Which of P, Q, G, T1 and T2 are needed: 10 electrons in 8 orbitals of formaldonitrone with its C–H5 bond stretched to 1.95 Å

Formaldonitrone (CH₃NO, SMILES C=[NH+][O-]), with its C–H5 bond stretched from 1.07 to 1.95 Å. It lies in the xy plane. Bond lengths in Å: C–N 1.29; N–O 1.24; C–H4 1.08. We keep 10 electrons in 8 localized RHF/6-31G* orbitals, and freeze the other 14. Filled in the mean field: 1 = σ(C–H4), 2 = σ(C–H5), 3 = πz(C–N), 4 = p(O), 5 = pz(O). Empty: 6 = πz*(C–N–O), 7 = σ*(C–H5), 8 = σ*(C–H4).

H = Σ h_pq E_pq + ½ Σ (pq|rs)(E_pq E_rs − δ_qr E_ps), where E_pq = a_p†a_q + b_p†b_q, and a and b annihilate up and down electrons. Our bounds are for this finite model, defined by these rounded integrals, with h_pq = h_qp, (pq|rs) = (qp|rs) = (rs|pq) and all others zero. Repulsion integrals under 15 were replaced by their mean field. All energies are in millihartree.
h11 = −3793, h22 = −2964, h33 = −3638, h44 = −3819, h55 = −3806, h66 = −3428, h77 = −2814, h88 = −2799, h12 = −71, h14 = −6, h17 = −32, h18 = −332, h24 = 18, h27 = −597, h28 = −34, h35 = −100, h36 = −11, h47 = −73, h48 = −16, h56 = −88, h78 = −35
(11|11) = 710, (11|22) = 341, (11|33) = 376, (11|44) = 218, (11|55) = 236, (11|66) = 392, (11|77) = 361, (11|88) = 648, (22|22) = 483, (22|33) = 311, (22|44) = 172, (22|55) = 188, (22|66) = 313, (22|77) = 487, (22|88) = 331, (33|33) = 517, (33|44) = 301, (33|55) = 325, (33|66) = 488, (33|77) = 327, (33|88) = 365, (44|44) = 746, (44|55) = 631, (44|66) = 358, (44|77) = 183, (44|88) = 215, (55|55) = 654, (55|66) = 384, (55|77) = 198, (55|88) = 231, (66|66) = 495, (66|77) = 331, (66|88) = 376, (77|77) = 526, (77|88) = 350, (88|88) = 650
(12|12) = 20, (13|13) = 20, (16|16) = 30, (17|17) = 22, (18|18) = 151, (27|27) = 168, (28|28) = 18, (35|35) = 23, (36|36) = 141, (45|45) = 33, (56|56) = 88, (68|68) = 17, (78|78) = 18
(11|12) = −19, (11|17) = −22, (11|18) = 26, (11|27) = 123, (11|28) = 37, (11|35) = −41, (11|36) = 101, (11|56) = −69, (22|12) = 29, (22|17) = 27, (22|18) = 62, (22|28) = −16, (22|35) = −30, (22|36) = 63, (22|47) = −19, (22|56) = −55, (33|18) = 72, (33|27) = 101, (33|36) = −49, (33|56) = −67, (33|78) = −28, (44|27) = 38, (44|35) = 37, (44|36) = −62, (44|47) = 44, (44|48) = 16, (44|56) = 140, (55|18) = 20, (55|27) = 46, (55|35) = 37, (55|36) = −60, (55|47) = 34, (55|56) = 138, (66|18) = 78, (66|27) = 105, (66|36) = −35, (66|56) = −39, (66|78) = −22, (77|12) = 25, (77|17) = 23, (77|18) = 76, (77|28) = −18, (77|35) = −31, (77|36) = 66, (77|47) = −20, (77|56) = −57, (88|12) = −22, (88|17) = −21, (88|18) = −15, (88|27) = 119, (88|28) = 35, (88|35) = −37, (88|36) = 89, (88|56) = −63
(12|17) = 20, (12|18) = 24, (13|16) = 24, (13|68) = 16, (16|38) = 15, (16|68) = 20, (18|27) = 41, (18|28) = −21, (18|36) = 33, (18|56) = −24, (18|78) = −16, (27|35) = −15, (27|36) = 35, (27|56) = −25, (27|78) = −17, (35|36) = −53, (36|56) = −15, (47|56) = 15

We want the energy E of the lowest singlet to within 2. In which order should the standard conditions be added, and which make others redundant? The variational 2-RDM (two-electron reduced density matrix) lower bound, or bootstrap, is a semidefinite program. Its unknowns are the one- and two-body moments (expectation values), and it minimizes ⟨H⟩ under conditions that the true state meets. The moments that it finds, the minimizer, need not be those of any state. They can be taken real, and averaged over spin rotations and the changes of orbitals' signs that leave H unchanged. They obey the sum rules ⟨N⟩ = 10, ⟨E_pq N⟩ = 10⟨E_pq⟩ and ⟨S²⟩ = 0, with ⟨b_p†a_q S₊⟩ = 0 since S₊ = Σ a_p†b_p annihilates a singlet. The usual conditions are ⟨O†O⟩ ≥ 0 for every O that removes two electrons (the P condition), adds two (Q) or moves one (G), and each splits into a singlet and a triplet block by the spin of O. We start with P alone. We leave aside doublet T2, which is by far the largest block. At each step we try several further conditions, and keep the cheapest that meets the target, or else the cheapest that gains at least three quarters as much as the best.

For orbital 1, say, α1 = a1†a1, β1 = b1†b1, α1′ = 1 − α1, n1 = E11, m1 = 2 − n1, S1 is its spin, and z1, s1 and d1 project on zero, single and double occupation. A configuration lists the number of electrons in each orbital. The upper bound comes from a truncated configuration-interaction (CI) trial state, here multireference CISD (up to two electrons moved from 22222000, 20222020 or 22022200), at −20831.793. Its main configurations, with their weights rounded down, are 22222000 87.1%, 20222020 6.3%, 22022200 2.7%, 22220200 0.86%, 22121200 0.76%, 02222002 0.55%. We build several such states with the help of full CI, which is affordable here, and pick one with a small error. Full CI also guides the search, by showing how much is left to gain. Numbers are computed in floating point unless they are called proved. Proved bounds are rounded outwards. Unproved energies and gains can be off by 1 in their last digit, as we round them so that they add up. Working uses the printed numbers, an expectation value given without working uses the unrounded moments, and a 0 may be a small number rounded.

Step 1. P alone gives −29128.655, which leaves a gap of 8296.862. We show a few of the moments, rounded, in units of 10⁻³. We mostly pick ones that differ a lot from the trial state's, or that a test below depends on.
moment | meaning | trial state | minimizer
m1 | holes in σ(C–H4) | 17 | −2475
z1 | σ(C–H4) empty | 7 | −3475
z5 | pz(O) empty | 9 | −3473
m1m5 | holes in σ(C–H4) times holes in pz(O) | 1 | 22257
S1·S5 | spin correlation of σ(C–H4) and pz(O) | 0 | −3036
E53 | an electron from πz(C–N) to pz(O) | 37 | 459
E65 | an electron from pz(O) to πz*(C–N–O) | −48 | 1439
Against the trial state, the minimizer changes the terms of H that move no electrons by −5533.29. Among the others, it saves most on moving an electron from pz(O) to πz*(C–N–O) (−2008.97).

To find the numbered tests, we scan thousands of simple inequalities at the minimizer, and pick a few that it breaks, favouring short ones with a large estimated gain.

(1) This tests a diagonal element of G on σ(C–H4) and pz(O), with u = b1†a5.
⟨u†u⟩ = ⟨β1′α5⟩ = ⟨½ m1 − ¼ m1m5 + ⅓ S1·S5⟩ = ½(−2475) − ¼(22257) + ⅓(−3036) ≈ −7814, which is impossible. The trial state gives 8.2.

(2) This tests a diagonal element of Q on σ(C–H4), with u = a1†b1†.
⟨u†u⟩ = ⟨α1′β1′⟩ = ⟨z1⟩ = −3475, which is impossible. The trial state gives 6.5.

Erdahl's T1 condition is ⟨O†O + OO†⟩ ≥ 0 for any sum O of products of three annihilators. The three-body terms cancel. T2 is like T1, but for products of a creator followed by two annihilators. Doublet or quartet limits O to that spin.
A condition's cost is its number of Lagrange multipliers: one for an equation or inequality, and r(r + 1)/2 for each spin block with r rows, which makes 6304 for P, Q and G. Its least eigenvalue is that of its matrix at the current minimizer, in the moments' units, with a row for each distinct product of operators. Its gain is the rise in the bound when we add it and solve again.
condition | cost | least eigenvalue | gain
singlet Q | 666 | −3983 | 5367.752
triplet Q | 406 | −1500 | 5293.821
singlet G | 2080 | −19931 | 8224.563
triplet G | 2080 | −9965 | 6134.788
doublet T1 | 14196 | −3991 | 6905.767
quartet T1 | 1596 | −1500 | 4763.254
quartet T2 | 25200 | −9966 | 7618.457
We keep singlet G, and the gap falls to 72.299.

Step 2.
moment | meaning | trial state | minimizer
m2n7 | holes in σ(C–H5) times electrons in σ*(C–H5) | 278 | 390
S4·S5 | spin correlation of p(O) and pz(O) | 0 | −72
S4·S7 | spin correlation of p(O) and σ*(C–H5) | −1 | −72
E65 | an electron from pz(O) to πz*(C–N–O) | −48 | 14
E54² | a pair from p(O) to pz(O) | −1 | −234
With K = n6 + n7 + n8 electrons excited, ⟨K(K − 1)⟩/⟨K⟩ would be 1 for double excitations alone. It is 1.13 in the trial state and 2.51 in the minimizer, whose excitations come in larger bunches.

(3) An orbital that is empty or doubly occupied acts as a spin ½ (Anderson's pseudospin), which adding a pair flips. W = ¼[(n4 − 1)(n5 − 1) − (E45² + E54²)] is a product of the pseudospins of p(O) and pz(O). It is ¼ or −¾ if neither is singly occupied, and otherwise 0. So W ≤ ¼(1 − s5).
⟨¼(1 − s5) − W⟩ = ⟨¼ m4 + ½ z5 − ¼ m4m5 + ½ E54²⟩ = ¼(83) + ½(−3) − ¼(32) + ½(−234) ≈ −106, which is impossible. The trial state gives 4.6.

(4) This tests the spins and occupations of σ(C–H5), σ*(C–H5) and σ*(C–H4) with the T1 operators u = a2b7a8 and v = b2a7a8, writing (u,v) for ⟨u†v + vu†⟩.
(u,u) = ⟨α2β7α8 + α2′β7′α8′⟩ = ⟨½ m2 − ¼ m2n7 − ¼ m2n8 + ¼ n7n8 − ⅓ S2·S7 + ⅓ S2·S8 − ⅓ S7·S8⟩ = ½(120) − ¼(390) − ¼(39) + ¼(29) − ⅓(−31) + ⅓(6) − ⅓(5) ≈ −29.3, which is already impossible
(v,v) = ⟨β2α7α8 + β2′α7′α8′⟩ = ⟨½ m2 − ¼ m2n7 − ¼ m2n8 + ¼ n7n8 − ⅓ S2·S7 − ⅓ S2·S8 + ⅓ S7·S8⟩ = ½(120) − ¼(390) − ¼(39) + ¼(29) − ⅓(−31) − ⅓(6) + ⅓(5) = −30, which is already impossible
(u,v) = ⟨−a2†b7†b2a7⟩ = ⟨⅔ S2·S7⟩ = ⅔(−31) ≈ −20.7
For O = u + v, (O,O) = −29.3 + (−30) + 2(−20.7) ≈ −101, which is impossible. The trial state gives 0.5.

condition | cost | least eigenvalue | gain
singlet Q | 666 | −210 | 40.384
triplet Q | 406 | −50 | 20.120
triplet G | 2080 | −151 | 40.623
doublet T1 | 14196 | −204 | 53.392
quartet T1 | 1596 | −48 | 17.848
quartet T2 | 25200 | −201 | 59.858
We keep doublet T1, and the gap falls to 18.907.

Step 3.
moment | meaning | trial state | minimizer
m4 | holes in p(O) | 2 | 37
m4n6 | holes in p(O) times electrons in πz*(C–N–O) | 1 | 19
S2·S4 | spin correlation of σ(C–H5) and p(O) | 0 | −25
E65 | an electron from pz(O) to πz*(C–N–O) | −48 | −30
E81² | a pair from σ(C–H4) to σ*(C–H4) | −154 | −234

(5) An odd number of electrons in πz(C–N), pz(O) and πz*(C–N–O) leaves a net spin. With Y = m3 + 2 m4 + m5 − n6 − 1 and T = S3 + S5 + S6, Y + 2Tz is odd, so its square is at least 1, and averaging over rotations gives 3Y² + 4T² ≥ 3.
⟨Y²⟩ = ⟨1 − m3 − m5 + 3 n6 + 2 z3 + 8 z4 + 2 z5 + 2 d6 + 4 m3m4 + 2 m3m5 − 2 m3n6 + 4 m4m5 − 4 m4n6 − 2 m5n6⟩ = 1000 − 94 − 68 + 3(145) + 2(29) + 8(−8) + 2(9) + 2(57) + 4(19) + 2(22) − 2(168) + 4(−4) − 4(19) − 2(93) = 905
⟨T²⟩ = ⟨¾ s3 + ¾ s5 + ¾ s6 + 2 S3·S5 + 2 S3·S6 + 2 S5·S6⟩ = ¾(36) + ¾(49) + ¾(30) + 2(−22) + 2(−6) + 2(−16) = −1.75
⟨3Y² + 4T² − 3⟩ = 3(905) + 4(−1.75) − 3000 = −292, which is impossible. The trial state gives 13.4.

(6) This tests the amplitude for moving a pair from σ(C–H4) to σ*(C–H4) with the Q operators u = a1†b1† and v = a8†b8†.
⟨u†u⟩ = ⟨α1′β1′⟩ = ⟨z1⟩ = 5
⟨v†v⟩ = ⟨α8′β8′⟩ = ⟨1 − n8 + d8⟩ = 1000 − 41 + 15 = 974
⟨u†v⟩ = ⟨a8†b8†b1a1⟩ = ⟨½ E81²⟩ = ½(−234) = −117
For O = 9u + v, ⟨O†O⟩ = 81(5) + 974 + 18(−117) = −727, which is impossible. The trial state gives 133.

condition | cost | least eigenvalue | gain
singlet Q | 666 | −16 | 9.633
triplet Q | 406 | −6.5 | 4.289
triplet G | 2080 | −11 | 6.073
quartet T1 | 1596 | −4.8 | 1.422
quartet T2 | 25200 | −16 | 9.445
We keep singlet Q, and the gap falls to 9.274.

Step 4. The unit is now 10⁻⁴.
moment | meaning | trial state | minimizer
m4 | holes in p(O) | 16 | 170
m4m5 | holes in p(O) times holes in pz(O) | 8 | −87
S2·S5 | spin correlation of σ(C–H5) and pz(O) | 0 | 36
S4·S7 | spin correlation of p(O) and σ*(C–H5) | −10 | −104
E65 | an electron from pz(O) to πz*(C–N–O) | −477 | −442
Against the trial state, the minimizer changes the terms of H that move no electrons by +21.37. Among the others, it saves most on moving an electron from pz(O) to πz*(C–N–O) (−6.20), then a pair from σ(C–H4) to σ*(C–H4) (−3.44), then a pair from πz(C–N) to πz*(C–N–O) (−3.11).
⟨K(K − 1)⟩/⟨K⟩ is 1.51, against 1.13 in the trial state.

(7) The spin of pz(O) can couple to σ(C–H5) only while that holds one electron, and S2·S5 is −¾ in a singlet and ¼ in a triplet. So S2·S5 ≤ ¼ s2.
⟨¼ s2 − S2·S5⟩ = ¼(31) − 36 = −28.25, which is impossible. The trial state gives 10.2.

(8) This tests the amplitude for moving an electron from pz(O) to πz*(C–N–O) with the Q operators u = b4†b5† and v = b4†b6†.
⟨u†u⟩ = ⟨β4′β5′⟩ = ⟨¼ m4m5 + ⅓ S4·S5⟩ = ¼(−87) + ⅓(−40) ≈ −35, which is already impossible
⟨v†v⟩ = ⟨β4′β6′⟩ = ⟨½ m4 − ¼ m4n6 + ⅓ S4·S6⟩ = ½(170) − ¼(137) + ⅓(9) ≈ 54
⟨u†v⟩ = ⟨−b6†b5β4′⟩ = ⟨−⅙ E65m4 − ⅙ E64E45⟩ = −⅙(98) − ⅙(59) ≈ −26.2
For O = 3u + v, ⟨O†O⟩ = 9(−35) + 54 + 6(−26.2) ≈ −418, which is impossible. The trial state gives 9.4.

condition | cost | least eigenvalue | gain
triplet Q | 406 | −66 | 4.585
triplet G | 2080 | −46 | 1.292
quartet T1 | 1596 | −12 | 0.209
quartet T2 | 25200 | −80 | 3.987
We keep triplet Q, and the gap falls to 4.689.

Step 5.
moment | meaning | trial state | minimizer
m5 | holes in pz(O) | 311 | 411
z1 | σ(C–H4) empty | 65 | 75
n6n8 | electrons in πz*(C–N–O) times electrons in σ*(C–H4) | 30 | 195
E65 | an electron from pz(O) to πz*(C–N–O) | −477 | −536
E61E83 | electrons from σ(C–H4) to πz*(C–N–O) and from πz(C–N) to σ*(C–H4) | −321 | −843
⟨K(K − 1)⟩/⟨K⟩ is 1.34, against 1.13 in the trial state.

(9) This tests the amplitude for moving two electrons from σ(C–H4) and πz(C–N) to πz*(C–N–O) and σ*(C–H4) with the T2 operators u = b1†a1a8, v = b1†a3a6 and w = b6†a1a3.
(u,u) = ⟨α1β1′α8 + α1′β1α8′⟩ = ⟨½ m1 − z1 + ⅔ S1·S8⟩ = 9
(v,v) = ⟨β1′α3α6 + β1α3′α6′⟩ = ⟨½ m3 − ¼ m1m3 + ¼ m1n6 − ¼ m3n6 + ⅓ S1·S3 + ⅓ S1·S6 + ⅓ S3·S6⟩ = 5
(w,w) = ⟨α1α3β6′ + α1′α3′β6⟩ = ⟨1 − ½ m1 − ½ m3 − ½ n6 + ¼ m1m3 + ¼ m1n6 + ¼ m3n6 + ⅓ S1·S3 + ⅓ S1·S6 + ⅓ S3·S6⟩ = 9379
(u,v) = ⟨a1†a8†a6a3⟩ = ⟨⅙ E13E86 − ⅙ E83E16⟩ = −1
(u,w) = ⟨−a8†b6†b1a3⟩ = ⟨−⅓ E61E83 − ⅙ E81E63⟩ = 357
(v,w) = ⟨a6†b6†b1a1⟩ = ⟨½ E61²⟩ = −130
For O = 20u − 7v − w, (O,O) = 400(9) + 49(5) + 9379 − 280(−1) − 40(357) + 14(−130) = −2596, which is impossible. The trial state gives 5375.

condition | cost | least eigenvalue | gain
triplet G | 2080 | −42 | 0.820
quartet T1 | 1596 | −3.5 | 0.008
quartet T2 | 25200 | −40 | 1.558
We keep quartet T2, and the gap falls to 3.131.

We stop here, at our limit of five steps.

The bound falls short of the target.

T2′ extends T2 by letting each of its two squares add its own single annihilators, on any of the same orbitals, to O.
We are left with singlet P, triplet P, singlet G, doublet T1, singlet Q, triplet Q and quartet T2, which cost 43620 and leave 3.131. For comparison, P, Q and G leave 7.247, and all nine blocks leave 3.054. Adding all of T2′ to those, at a cost of 164856, would leave 1.555.

For the conditions that we kept, the Lagrange multipliers write H as a constant plus terms with nonnegative expectation values (a sum-of-squares certificate, too long to print). Rounding them and the trial state, checking in exact arithmetic and rounding the result outwards proves −20834.924 ≤ E ≤ −20831.793.
Evaluating the certificate in the trial state shows where the remaining gap is, rounded so as to add up: 0.096 in singlet P, 1.647 in singlet G, 0.251 in doublet T1, 0.359 in singlet Q, 0.173 in triplet Q and 0.605 in quartet T2. The other condition has under 0.001. Full CI gives −20833.155, so 1.362 of the gap is the trial state's own error.